Weighted cluster bounds for the t–J model on a two-dimensional net with four-rings, 8-rings and four sites per cell at n = 7/8

Spin-½ electrons move on an infinite two-dimensional lattice with sites A, B, C and D in each cell, and the operators c are projected so that no site is doubly occupied. Each cell's bonds, with the far end's cell offset in brackets, are of three types:
  α: A–D, B–D
  β: B–C, C–A(1,1)
  γ: A–D(0,1), D–B(0,1)
Coordination numbers are 3 for A and B, 2 for C, and 4 for D.

  H = Σ_bonds [−t T_ij + J(S_i·S_j − (1/4) n_i n_j)],

with T_ij = Σ_σ (c†_iσ c_jσ + h.c.), n_i = n_i↑ + n_i↓ and S_i the spin at i. Here t = 1 and J = 0.3. There are n = 7/8 electrons per site, or 7/2 per cell, and e is the ground-state energy per site. How well do clusters of 2 to 10 sites bound e from below?

Bounds are rounded outwards (lower ones down, upper ones up), and levels are rounded down unless marked “about”. Unless stated otherwise, gaps and percentages come from the printed numbers.

Single bonds. Sharing each site's terms equally among its bonds writes H − μ Σ n_i, with μ = 2.4, as a sum of two-site operators h.
  α, 2 per cell (1 = A, 2 = D): h = −T_12 + 0.3 S_1·S_2 − 0.075 n_1 n_2 − 0.8 n_1 − 0.6 n_2. With N = 0 to 2 electrons the lowest levels are 0, −0.7 − 0.1√101 ≥ −1.7050 and −1.7.
  β, 2 per cell (1 = B, 2 = C): h = −T_12 + 0.3 S_1·S_2 − 0.075 n_1 n_2 − 0.8 n_1 − 1.2 n_2. The levels are 0, −1 − 0.2√26 ≥ −2.0199 and −2.3.
  γ, 2 per cell (1 = A, 2 = D): the same h as α.
A cell has ⟨Σ n_i⟩ = 3.5, so e ≥ [2 × (−1.705) + 2 × (−2.3) + 2 × (−1.705) + 2.4 × 3.5]/4 = −0.7550.

Upper bounds come from trial states. Uncorrelated sites, filled at random, have energy about −0.0861. A Fermi sea with one fixed spin direction on each site in a tripled cell (a net spin of 0.19 per site, densities that differ by up to 0.31 on equivalent sites) gives e ≤ −0.3938. Separate strips holding 11/12 of the bonds, in matrix-product states of bond dimension 120, give e ≤ −0.4850. A gap is the distance from a lower bound to −0.4850, relative to the energy −0.0861 + 0.4850 = 0.3989 gained over the uncorrelated sites.

Anderson's clusters. Averaging a ground state over the lattice's symmetries keeps its energy and gives equivalent terms equal means. The equivalent sites are A ~ B. So if a cluster operator h has the same total coefficient, for each type of term, as one cell of H − μ Σ n_i, then 4e − 3.5μ = ⟨h⟩, which is at least the lowest level λ of h over all sectors of particle number and Sᶻ. Each bound has its own best μ, and a cluster's means refer to a mixture of the lowest states of h with the right density. Several clusters (I, II, …) may share h, and then their λ add. In equal sharing, each of them counts once for every symmetric copy that it has per cell. The table gives the lower bound on e when each total is shared equally, and when the shares are optimized. Sites are named by position, so B10 is site B of cell (1,0).
row | sites | shape | bonds | largest sector | equal weights | optimized | gap | seconds
(a) | A00 D00 B01; B00 C00 D00 | path; path | 1α 1γ; 1α 1β | 6 | −0.7215 | −0.6662 | 45% | 0.1
(b) | B00 C00 D00; C00 A11 D12 | path; path | 1α 1β; 1β 1γ | 6 | −0.6634 | −0.6634 | 45% | <0.1
(c) | A00 D00 B01 C01 | path | 1α 1β 1γ | 12 | −0.6563 | −0.6508 | 42% | <0.1
(d) | C00 A11 D11 D12 | star | 1α 1β 1γ | 12 | −0.6053 | −0.6053 | 30% | <0.1
(e) | A00 D00 B01 C01 D01 | 4-ring, one dangling site | 2α 1β 2γ | 30 | −0.5841 | −0.5740 | 22% | 0.1
(f) | B00 C00 A11 D11 D12 | tree | 1α 2β 1γ | 30 | −0.7379 | −0.5979 | 28% | 0.1
(g) | C00 A11 D11 B12 C12 D12 | 4-ring, two dangling sites | 2α 2β 2γ | 90 | −0.5675 | −0.5675 | 21% | <0.1
(h) | A00 D00 A01 B01 C01 D01 B02 | 4-ring, three dangling sites | 3α 1β 3γ | 210 | −0.6313 | −0.5698 | 21% | 0.6
(i) | B00 C00 A11 D11 B12 C12 D12 | 4-ring, three dangling sites | 2α 3β 2γ | 210 | −0.5954 | −0.5547 | 17% | 0.4
(j) | A00 D00 A01 B01 C01 D01 B02 D02 | two 4-rings, one dangling site | 4α 1β 4γ | 560 | −0.6296 | −0.5639 | 20% | 2
(k) | C00 A10 A11 B11 D11 B12 C12 D12 | 4-ring, four dangling sites | 3α 2β 3γ | 560 | −0.6113 | −0.5602 | 19% | 0.8
(l) | A00 D00 A01 B01 C01 D01 B02 C02 D02 | two 4-rings, two dangling sites | 4α 2β 4γ | 1680 | −0.5887 | −0.5569 | 18% | 3
(m) | B00 C00 A10 A11 B11 D11 B12 C12 D12 | 4-ring, five dangling sites | 3α 3β 3γ | 1680 | −0.5972 | −0.5459 | 15% | 4
(n) | C00 C01 A11 D11 A12 B12 C12 D12 B13 D13 | two 4-rings, three dangling sites | 4α 3β 4γ | 4200 | −0.5712 | −0.5499 | 16% | 19
(o) | C00 A10 A11 B11 D11 A12 B12 C12 D12 B13 | 4-ring, six dangling sites | 4α 2β 4γ | 4200 | −0.6129 | −0.5530 | 17% | 6
With equal weights (f), (h), (i), (j), (k), (l), (m), (n) and (o) each lose to some smaller cluster. Optimized, (i) with 7 sites beats every equal-weight row. At equal size, optimized (k) beats (j) and (m) beats (l) despite having fewer bonds.

Number the sites as listed, from 1. Row (a) has bonds α 12, γ 23 in I and α 13, β 12 in II. Its optimized weights, at μ = 2.49, round to
  h on I = −1.02 T_12 − 2 T_23 + 0.27 S_1·S_2 + 0.6 S_2·S_3 − 0.2 n_1 n_2 − 0.15 n_2 n_3 − 1.01 n_1 − 2 n_3 − 1.68 n_2.
  h on II = −0.98 T_13 − 2 T_12 + 0.33 S_1·S_3 + 0.6 S_1·S_2 + 0.05 n_1 n_3 − 0.15 n_1 n_2 − 1.97 n_1 − 2.49 n_2 − 0.81 n_3.
With 0, 1, 2, … electrons the lowest levels are about 0.00, −4.01, −5.510, −5.518 on I; 0.00, −4.37, −5.870, −5.863 on II. The proved minima give e ≥ [−5.5178 − 5.8696 + 2.49 × 3.5]/4 = −0.6681. A separate certificate, not shown, has less rounded coefficients, and its own minima over all particle numbers give −0.6662.

Row (c) has bonds α 12, β 34, γ 23. Its optimized weights, at μ = 2.37, round to
  h = −2 T_12 − 2 T_34 − 2 T_23 + 0.6 S_1·S_2 + 0.6 S_3·S_4 + 0.6 S_2·S_3 − 0.15 n_1 n_2 − 0.15 n_3 n_4 − 0.15 n_2 n_3 − 1.91 n_1 − 2.83 n_3 − 2.37 n_4 − 2.37 n_2.
The levels are about 0.00, −5.74, −9.46, −10.897, −10.900. The proved minimum gives e ≥ [−10.8997 + 2.37 × 3.5]/4 ≥ −0.6512. A separate certificate with less rounded coefficients gives −0.6508.

Row (e) has bonds α 12 35, β 34, γ 15 23. Its optimized weights, at μ = 2.11, round to
  h = −0.59 T_12 − 1.41 T_35 − 2 T_34 − 0.59 T_15 − 1.41 T_23 + 0.22 S_1·S_2 + 0.38 S_3·S_5 + 0.6 S_3·S_4 + 0.22 S_1·S_5 + 0.38 S_2·S_3 + 0.35 n_1 n_2 − 0.5 n_3 n_5 − 0.15 n_3 n_4 + 0.35 n_1 n_5 − 0.5 n_2 n_3 − 1.68 n_1 − 2.54 n_3 − 2.11 n_4 − 1.06 n_2 − 1.05 n_5.
The levels are about 0.00, −4.99, −7.66, −9.19, −9.681, −9.681. The proved minimum gives e ≥ [−9.6812 + 2.11 × 3.5]/4 ≥ −0.5741. A separate certificate with less rounded coefficients gives −0.5740.

Row (i) has bonds α 34 57, β 12 23 56, γ 37 45. In its certificate, at μ = 1.97, h is the sum over rows of the coefficient times the average of the operators.
operators | equal share | mean at equal shares (uncertified) | optimized coefficient, rounded
T_ij on α bonds, total −2:
  T_34 | 1/2 | 0.39 | −1.07
  T_57 | 1/2 | 0.34 | −0.93
T_ij on β bonds, total −2:
  T_12 | 1/3 | 0.04 | −0.51
  T_23 | 1/3 | 0.20 | −1.01
  T_56 | 1/3 | 0.15 | −0.48
T_ij on γ bonds, total −2:
  T_37 | 1/2 | 0.39 | −1.07
  T_45 | 1/2 | 0.34 | −0.93
S_i·S_j on α bonds, total 0.6:
  S_3·S_4 | 1/2 | −0.06 | 0.36
  S_5·S_7 | 1/2 | −0.09 | 0.24
n_i n_j on α bonds, total −0.15:
  n_3 n_4 | 1/2 | 0.59 | −0.08
  n_5 n_7 | 1/2 | 0.63 | −0.07
S_i·S_j on β bonds, total 0.6:
  S_1·S_2 | 1/3 | −0.59 | 0.18
  S_2·S_3 | 1/3 | −0.24 | 0.33
  S_5·S_6 | 1/3 | −0.50 | 0.09
n_i n_j on β bonds, total −0.15:
  n_1 n_2 | 1/3 | 0.94 | 0.27
  n_2 n_3 | 1/3 | 0.74 | −0.45
  n_5 n_6 | 1/3 | 0.79 | 0.03
S_i·S_j on γ bonds, total 0.6:
  S_3·S_7 | 1/2 | −0.06 | 0.36
  S_4·S_5 | 1/2 | −0.09 | 0.24
n_i n_j on γ bonds, total −0.15:
  n_3 n_7 | 1/2 | 0.59 | −0.08
  n_4 n_5 | 1/2 | 0.63 | −0.07
n_i on A and B, total −3.94:
  n_1 | 1/3 | 0.99 | −0.51
  n_3 | 1/3 | 0.79 | −1.72
  n_5 | 1/3 | 0.83 | −1.71
n_i on C, total −1.97:
  n_2 | 1/2 | 0.95 | −1.46
  n_6 | 1/2 | 0.97 | −0.51
n_i on D, total −1.97:
  n_4 | 1/2 | 0.80 | −0.99
  n_7 | 1/2 | 0.80 | −0.98
The levels are about 0.00, −3.60, −6.28, −7.97, −8.69, −9.01, −9.114, −9.112. The proved minimum gives e ≥ [−9.1144 + 1.97 × 3.5]/4 ≥ −0.5549. A separate certificate with less rounded coefficients gives −0.5547. Equal weights let ⟨S_2·S_3⟩ exceed ⟨S_1·S_2⟩ by 0.35, and the optimum brings both to about −0.37.

Reweighting (i) gains 0.0407, or 37% of its gap at equal weights. By the unrounded bounds of separate runs, reweighting only n_i gives 92% of that gain, only n_i n_j gives 92%, only T_ij gives 49% and only S_i·S_j gives 11%. Reweighting all but n_i gives over 99%, all but n_i n_j gives over 99%, all but T_ij gives 99% and all but S_i·S_j gives 93%.

The gap 0.0697 of (i) splits among the terms of H by the difference of their uncertified means:
term | coefficient per site | mean in the bound | in the best trial state | part of the gap
T_ij on α bonds | −0.5 | 0.2652 | 0.2476 | 0.0088
T_ij on β bonds | −0.5 | 0.1969 | 0.1306 | 0.0332
T_ij on γ bonds | −0.5 | 0.2652 | 0.2446 | 0.0103
S_i·S_j on α bonds | 0.15 | −0.1747 | −0.1480 | 0.0040
S_i·S_j on β bonds | 0.15 | −0.3720 | −0.3192 | 0.0079
S_i·S_j on γ bonds | 0.15 | −0.1747 | −0.1408 | 0.0051
Three smaller terms, not listed, make up 0.0004.

Result: −0.5459 ≤ e ≤ −0.4850, a gap of 15%. The lower bound comes from row (m), by a separate certificate that is not shown. The best mean-field energy found, −0.3938, is too high by 0.0912 to 0.1521.